Choosing moments to bound the energy of a 2×8 ladder in the Hubbard model

The 16 sites have one orbital each, and the 22 bonds are 1–2–…–8, 9–10–…–16, 1–9, 2–10, 3–11, 4–12, 5–13, 6–14, 7–15 and 8–16. The Hamiltonian is H = −t Σ hᵢⱼ + U Σ nᵢ↑nᵢ↓, where hᵢⱼ = Σσ (c†ᵢσ cⱼσ + h.c.) hops along a bond. Here t = 1 and U = 3, so energies are in units of t.

E₀ is the lowest energy of this finite lattice model with 14 electrons. Which of 11 families of constraints raise a lower bound on it most?

Bounds are rounded outwards (lower ones down, upper ones up), and in the table of candidates, shares between 1.5% and 2% are rounded down. Unless stated otherwise, gaps and percentages come from the printed numbers.

The one-electron levels are ±2.8794, ±2.5321, ±2, ±1.3473, ±0.8794, ±0.6527, ±0.5321 and 0 (twice), so 14 free electrons close a shell below a gap of 0.5321, at a total of −21.65. With the interaction, the best determinant found, which breaks spin symmetry with |n↑ − n↓| up to 0.66, gives E₀ ≤ −12.96477, and a matrix-product state of bond dimension 200 gives E₀ ≤ −14.55741. Their difference, 1.59264, serves as the correlation energy.

A ground state makes the matrix ⟨A†B⟩ positive semidefinite for A, B in any list of operators, and has ⟨A†(Σnᵢ − 14)⟩ = 0, so the least ⟨H⟩ under these conditions is a lower bound. The first list has 1, cᵢσ, nᵢ, nᵢ↑nᵢ↓, cᵢ↑cᵢ↓, the spins Sᵢ and their adjoints. Averaging over spin rotations and the four permutations of the sites that preserve H leaves 248 unknown moments, and the bound is −21.64591, which up to rounding is no better than dropping the interaction. No state has the optimal moments found. They make site 3 empty, single and double with probabilities p₀ = 0.0003, p₁ = 0.9997 and p₂ = 0.0000, for which Cauchy–Schwarz limits √(⟨h₂₃⟩² + ⟨h₃₄⟩² + ⟨h₃,₁₁⟩²) to √(8p₁)(√p₀ + √p₂) = 0.05, yet they have √(1.253² + 1.021² + 0.667²) = 1.75.

At site 2 the equations of motion are
  [c₂↑, H] = −c₁↑ − c₃↑ − c₁₀↑ + 3n₂↓c₂↑,
  [n₂↓c₂↑, H] = 3n₂↓c₂↑ − (n₂↓c₁↑ − S⁻₂c₁↓ + c†₁↓c₂↑c₂↓) − (n₂↓c₃↑ − S⁻₂c₃↓ + c†₃↓c₂↑c₂↓) − (n₂↓c₁₀↑ − S⁻₂c₁₀↓ + c†₁₀↓c₂↑c₂↓).
They suggest some of these 11 candidates, each taken together with adjoints, spin-rotated images and i ↔ j:
- Hubbard operators: nᵢ↓cᵢ↑ on the 16 sites
- hops: Σσ c†ᵢσ cⱼσ on the 22 bonds
- spin-flip hops: c†ᵢ↑cⱼ↓ on the 22 bonds
- spin-dressed electrons: Sᶻᵢcⱼ↑ + S⁻ᵢcⱼ↓ on the 22 bonds
- pair-dressed holes: c†ⱼ↓cᵢ↑cᵢ↓ on the 22 bonds
- exchange operators: Sᵢ·Sⱼ on the 22 bonds
- assisted hops: Σσ (nᵢ,−σ − ½)c†ᵢσ cⱼσ on the 22 bonds
- distant spin dressings: Sᶻᵢcₖ↑ + S⁻ᵢcₖ↓ on the 26 pairs i, k two bonds apart
- distant pair dressings: c†ₖ↓cᵢ↑cᵢ↓ on the 26 pairs i, k two bonds apart
- two-site density matrices: ρ ⪰ 0 on the 22 bonds
- three-site density matrices: ρ ⪰ 0 on the 40 connected triples

Each round tries every candidate left. The table gives the share of the remaining gap that it closes, and the best is kept. A row ends when its family is kept, and too large means over 3500 moments. Nothing tried in round 5 reaches 2%, so we stop there. Figures for sets whose bounds aren't printed use unrounded values.

candidate | round 1 | round 2 | round 3 | round 4 | round 5
Hubbard operators | 75%
hops | 14% | 0% | 0.1% | <0.1% | 0.1%
spin-flip hops | 0% | 0% | 0.3% | <0.1% | 0%
spin-dressed electrons | 0% | 47%
pair-dressed holes | 30% | 1.7% | 2% | 2% | too large
exchange operators | 0% | 0% | <0.1% | 0% | 0%
assisted hops | 25% | 0% | 0.1% | <0.1% | 0.1%
distant spin dressings | 0% | 41% | 30%
distant pair dressings | 1% | 10% | 7% | too large | too large
two-site density matrices | 24% | 1% | 0.2% | <0.1% | 0%
three-site density matrices | 45% | 20% | 8% | 4%

round | added | moments | largest block | seconds for the kept set | E₀ ≥ | gap/correlation energy
1 | Hubbard operators | 344 | 8 | 0.1 | −16.36497 | 113%
2 | spin-dressed electrons | 887 | 19 | 0.9 | −15.50814 | 60%
3 | distant spin dressings | 2036 | 32 | 5.4 | −15.22298 | 42%
4 | three-site density matrices | 2566 | 32 | 12 | −15.19639 | 40%

The spin-dressed electrons work together with the Hubbard operators: they raise the bound by under 0.001 in round 1, but by 0.85683 in round 2. Once the Hubbard operators are in, the gain from three-site density matrices falls from 3.201 to 0.355. Leaving one family out of the final set multiplies its gap by 3.2 (Hubbard operators), 1.53 (spin-dressed electrons), 1.36 (distant spin dressings) and 1.04 (three-site density matrices).

Here are some uncertified moments of the optima found, beside the symmetry-averaged trial state's. Spin correlations are left out where the energy needn't fix them yet.

moment | round 1 | round 2 | round 4 | trial state
⟨n₁⟩ | 0.875 | 0.881 | 0.893 | 0.889
⟨n₂⟩ | 0.861 | 0.870 | 0.872 | 0.869
⟨n₃⟩ | 0.889 | 0.889 | 0.880 | 0.912
⟨n₄⟩ | 0.874 | 0.861 | 0.855 | 0.830
⟨n₁↑n₁↓⟩ | 0.058 | 0.072 | 0.079 | 0.095
⟨n₂↑n₂↓⟩ | 0.059 | 0.083 | 0.090 | 0.103
⟨n₃↑n₃↓⟩ | 0.074 | 0.096 | 0.101 | 0.125
⟨n₄↑n₄↓⟩ | 0.066 | 0.084 | 0.087 | 0.099
⟨h₁₂⟩ | 0.952 | 0.952 | 0.957 | 0.950
⟨h₁₉⟩ | 1.078 | 1.039 | 1.005 | 1.079
⟨h₂₃⟩ | 0.962 | 1.020 | 1.055 | 1.111
⟨h₂,₁₀⟩ | 0.622 | 0.583 | 0.544 | 0.467
⟨h₃₄⟩ | 0.910 | 0.929 | 0.935 | 0.927
⟨h₃,₁₁⟩ | 0.726 | 0.685 | 0.660 | 0.623
⟨h₄₅⟩ | 0.934 | 0.947 | 0.951 | 0.990
⟨S₁·S₂⟩ | – | −0.243 | −0.226 | −0.184
⟨S₁·S₉⟩ | – | −0.286 | −0.261 | −0.250
⟨S₂·S₃⟩ | – | −0.232 | −0.209 | −0.236
⟨S₂·S₁₀⟩ | – | −0.136 | −0.094 | −0.055
⟨S₃·S₄⟩ | – | −0.197 | −0.169 | −0.142
⟨S₃·S₁₁⟩ | – | −0.136 | −0.085 | −0.078

With the multipliers checked in interval arithmetic, the families kept give −15.19639 ≤ E₀ ≤ −14.55741. For other values of U, here is the bracket with the first list and Hubbard operators, and the share of it that one more family closes.

U | −8 | −2 | 1 | 2 | 4 | 8 | 16
E₀ ≤ | −62.244 | −28.872 | −18.788 | −16.435 | −13.044 | −9.667 | −7.351
E₀ ≥ | −64.333 | −29.896 | −19.179 | −17.550 | −15.456 | −13.280 | −11.545
hops | 0% | 0% | 0% | 0% | 0% | 0% | 0%
spin-flip hops | 0% | 0% | 0% | 0% | 0% | 0% | 0%
spin-dressed electrons | 9% | 13% | 42% | 46% | 47% | 49% | 52%
pair-dressed holes | 9% | 5% | 3% | 2% | 2% | 2% | 1%
exchange operators | 0% | 0% | 0% | 0% | 0% | 0% | 0%
assisted hops | 0% | 0% | 0% | 0% | 0.1% | 8% | 30%
distant spin dressings | 6% | 24% | 45% | 43% | 39% | 37% | 36%
distant pair dressings | 8% | 14% | 16% | 12% | 8% | 6% | 4%
two-site density matrices | 0% | 0% | 0% | 0.2% | 1% | 13% | 36%
three-site density matrices | 10% | 3% | 8% | 16% | 21% | 31% | 48%